Building the Kantorovich potential of five electrons on 11 sites of a face-centred cubic lattice

A finite lattice model has five electrons, at most one per site. With coordinates in units of 1/√2, the sites are A (1,3,0), B (3,0,1), C (2,1,1), D (1,2,1), E (3,2,1), F (2,3,1), G (3,1,2), H (0,2,2), J (2,2,2), K (4,2,2), L (3,3,2). The softened Coulomb pair energy 500/√(r² + 9) is rounded to w = 158, 151, 144, 139, 134, 129, 125, 121 at squared distances r² = 1, 2, 3, 4, 5, 6, 7, 8. The mean occupations are ρ = A 0.3, B 0.3, C 0.55, D 0.5, E 0.6, F 0.55, G 0.5, H 0.25, J 0.65, K 0.35, L 0.45. A plan is a mixture of configurations (lists of occupied sites) with these means, and V is the least mean repulsion of any plan. No quantum state with these occupations has less.

The pair energies are
    B   C   D   E   F   G   H   J   K   L
A 125 144 158 144 158 129 144 144 125 139
B     158 139 151 134 158 125 144 144 134
C         158 158 151 158 144 158 144 144
D             151 158 144 158 158 134 144
E                 158 158 134 158 158 158
F                     144 144 158 144 158
G                         134 158 158 151
H                             151 121 134
J                                 151 158
K                                     158

Given any potential u on the sites, call a configuration's repulsion minus its sum of u its net energy. If c is the lowest of the 462 net energies, averaging gives V ≥ c + Σ u_i ρ_i. Start from the Hartree potential Σ_{j≠i} w_ij ρ_j, rounded: u = A 669, B 673, C 680, D 679, E 679, F 677, G 678, H 666, J 675, K 679, L 682. The lowest is ABHKL, with c = 1349 − 669 − 673 − 666 − 679 − 682 = −2020, so V ≥ −2020 + 3384.65 = 1364.65.

If every lowest configuration has at most k electrons in a set S, but ρ(S) > k, raising u on S by δ gains δ(ρ(S) − k), until a fuller configuration ties. Each step scans many sets for an S with a large gain. It lists the configurations that are lowest, then one that ties with them soonest and its present net energy. A site written twice counts double, and is raised by 2δ.
1. S = CDEFJL has ρ = 3.3 but gets 1 from ABHKL. BDHKL has 2 there, at 1391 − 673 − 679 − 666 − 679 − 682 = −1988, so δ = 32. Now u = (669, 673, 712, 711, 711, 709, 678, 666, 707, 679, 714), c = −2052, V ≥ 1438.25.
2. S = GJ has ρ = 1.15 but gets none from ABHKL, BDHKL. ABDJL has 1 there, at 1443 − 669 − 673 − 711 − 707 − 714 = −2031, so δ = 21. Now u = (669, 673, 712, 711, 711, 709, 699, 666, 728, 679, 714), c = −2052, V ≥ 1462.4.
3. S = ACDEFGHJ has ρ = 3.9 but gets at most 3 from ABDJL, ABHJL, ABHKL, BDHKL. ACGHL has 4 there, at 1421 − 669 − 712 − 699 − 666 − 714 = −2039, so δ = 13. Now u = (682, 673, 725, 724, 724, 722, 712, 679, 741, 679, 714), c = −2091, V ≥ 1474.1.
4. S = BCEFGJK has ρ = 3.5 but gets at most 3 from ABDJL, ABHJL, ACGHL, ACGJL. BEFHJ has 4 there, at 1457 − 673 − 724 − 722 − 679 − 741 = −2082, so δ = 9. Now u = (682, 682, 734, 724, 733, 731, 721, 679, 750, 688, 714), c = −2118, V ≥ 1478.6.
5. S = ADEK has ρ = 1.75 but gets 1 from ACGJL, BEFHJ. DEFGJ has 2 there, at 1545 − 724 − 733 − 731 − 721 − 750 = −2114, so δ = 4. Now u = (686, 682, 734, 728, 737, 731, 721, 679, 750, 692, 714), c = −2122, V ≥ 1481.6.
6. S = EKL has ρ = 1.4 but gets 1 from ACGJL, BEFHJ, DEFGJ. CDEJL has 2 there, at 1545 − 734 − 728 − 737 − 750 − 714 = −2118, so δ = 4. Now u = (686, 682, 734, 728, 741, 731, 721, 679, 750, 696, 718), c = −2126, V ≥ 1483.2.
7. S = BDGHKL has ρ = 2.35 but gets 2 from ACGJL, BEFHJ, CDEJL, DEFGJ. BDEJL has 3 there, at 1495 − 682 − 728 − 741 − 750 − 718 = −2124, so δ = 2. Now u = (686, 684, 734, 730, 741, 731, 723, 681, 750, 698, 720), c = −2130, V ≥ 1483.9.
8. S = BCDGHK has ρ = 2.45 but gets 2 from ACGJL, BDEJL, BDFJL, BEFHJ, CDEJL, DEFGJ. BDFJK has 3 there, at 1464 − 684 − 730 − 731 − 750 − 698 = −2129, so δ = 1. Now u = (686, 685, 735, 731, 741, 731, 724, 682, 750, 699, 720), c = −2132, V ≥ 1484.35.
9. S = ABEFGKL has ρ = 3.05 but gets at most 3 from ACGJL, BDEJL, BDFJK, BDFJL, BEFHJ, CDEJL, CDFJK, CEFHK, DEFGJ, DEGHL. BEFHL has 4 there, at 1430 − 685 − 741 − 731 − 682 − 720 = −2129, so δ = 3. Now u = (689, 688, 735, 731, 744, 734, 727, 682, 750, 702, 723), c = −2141, V ≥ 1484.5.
10. S = ABCDEGK has ρ = 3.1 but gets at most 3 from ACGJL, BDEJL, BDFJK, BDFJL, BEFHJ, BEFHL, CEFHK, DEFGJ, DEGHL. ADGJK has 4 there, at 1459 − 689 − 731 − 727 − 750 − 702 = −2140, so δ = 1. Now u = (690, 689, 736, 732, 745, 734, 728, 682, 750, 703, 723), c = −2144, V ≥ 1484.6.
11. S = ABCDEFGKL has ρ = 4.1 but gets 4 from ACGJL, ADGJK, BDEJL, BDFJK, CEFHK, DEFGJ, DEGHL. CDFGL has 5 there, at 1510 − 736 − 732 − 734 − 728 − 723 = −2143, so δ = 1. Now u = (691, 690, 737, 733, 746, 735, 729, 682, 750, 704, 724), c = −2148, V ≥ 1484.7.
12. S = ABEFGKL has ρ = 3.05 but gets 3 from ACGJL, ADGJK, BDEJL, BDFJK, CDFGL, CEFHK, DEFGJ, DEGHL. ADEGL has 4 there, at 1476 − 691 − 733 − 746 − 729 − 724 = −2147, so δ = 1. Now u = (692, 691, 737, 733, 747, 736, 730, 682, 750, 705, 725), c = −2151, V ≥ 1484.75.
13. S = ABBCCDEEFGGJKKL has ρ = 7.05 but gets at most 7 from ACGJL, ADEGL, ADGJK, AEGHK, AEGHL, BDEJL, BDFGL, BDFJK, BEFHL, CDFGL, CEFHK, DEFGJ, DEGHL. ACEGL has 8 there, at 1483 − 692 − 737 − 747 − 730 − 725 = −2148, so δ = 3. Now u = (695, 697, 743, 736, 753, 739, 736, 682, 753, 711, 728), c = −2172, V ≥ 1484.9.
14. S = AABBCCDDEFGHHJ has ρ = 6.1 but gets 6 from ACEGL, ACGJL, ADEGK, ADEGL, ADGJK, AEGHK, BDEJL, BDFGL, BDFJK, CDEGL, CDFGK, CDFGL, CEFHK, DEFGJ. ABDGL has 7 there, at 1421 − 695 − 697 − 736 − 736 − 728 = −2171, so δ = 1. Now u = (697, 699, 745, 738, 754, 740, 737, 684, 754, 711, 728), c = −2178, V ≥ 1485.

The lowest configurations can now be mixed into ρ, and such a plan attains the bound:
probability | configuration | repulsion | sum of u
0.25 | CEFHK | 158 + 151 + 144 + 144 + 158 + 134 + 158 + 144 + 144 + 121 = 1456 | 3634
0.2 | ACGJL | 144 + 129 + 144 + 139 + 158 + 158 + 144 + 158 + 151 + 158 = 1483 | 3661
0.15 | BDEJL | 139 + 151 + 144 + 134 + 151 + 158 + 144 + 158 + 158 + 158 = 1495 | 3673
0.1 | BDFJK | 139 + 134 + 144 + 144 + 158 + 158 + 134 + 158 + 144 + 151 = 1464 | 3642
0.1 | DEFGJ | 151 + 158 + 144 + 158 + 158 + 158 + 158 + 144 + 158 + 158 = 1545 | 3723
0.05 | ACEGJ | 144 + 144 + 129 + 144 + 158 + 158 + 158 + 158 + 158 + 158 = 1509 | 3687
0.05 | ADEGJ | 158 + 144 + 129 + 144 + 151 + 144 + 158 + 158 + 158 + 158 = 1502 | 3680
0.05 | BDFGL | 139 + 134 + 158 + 134 + 158 + 144 + 144 + 144 + 158 + 151 = 1464 | 3642
0.05 | CDFGL | 158 + 151 + 158 + 144 + 158 + 144 + 144 + 144 + 158 + 151 = 1510 | 3688
Hence V = 0.25·1456 + 0.2·1483 + 0.15·1495 + 0.1·1464 + 0.1·1545 + 0.05·1509 + 0.05·1502 + 0.05·1464 + 0.05·1510 = 1485, which is 207.65 below the mean field, Σ_{i<j} w_ij ρ_i ρ_j ≈ 1692.65. Relative to that 207.65, the gap was 58% initially, 5.2% after step 3, 0.53% after step 7, 0.14% after step 11 and 0.048% after step 13.

Other starting points would have given:
trial potential | u, rounded | lowest | V ≥ | gap
zero | 0, 0, 0, 0, 0, 0, 0, 0, 0, 0, 0 | ABHKL | 1349 | 65%
the Fermi–Amaldi potential, 4/5 of Σ_{j≠i} w_ij ρ_j | 536, 538, 544, 544, 544, 541, 543, 533, 540, 544, 545 | ABHKL | 1361.75 | 59%
the potential of ρ less the one unit of charge nearest the site (its own first) | 559, 562, 609, 600, 616, 606, 599, 550, 619, 577, 595 | CEFHK | 1481.2 | 1.8%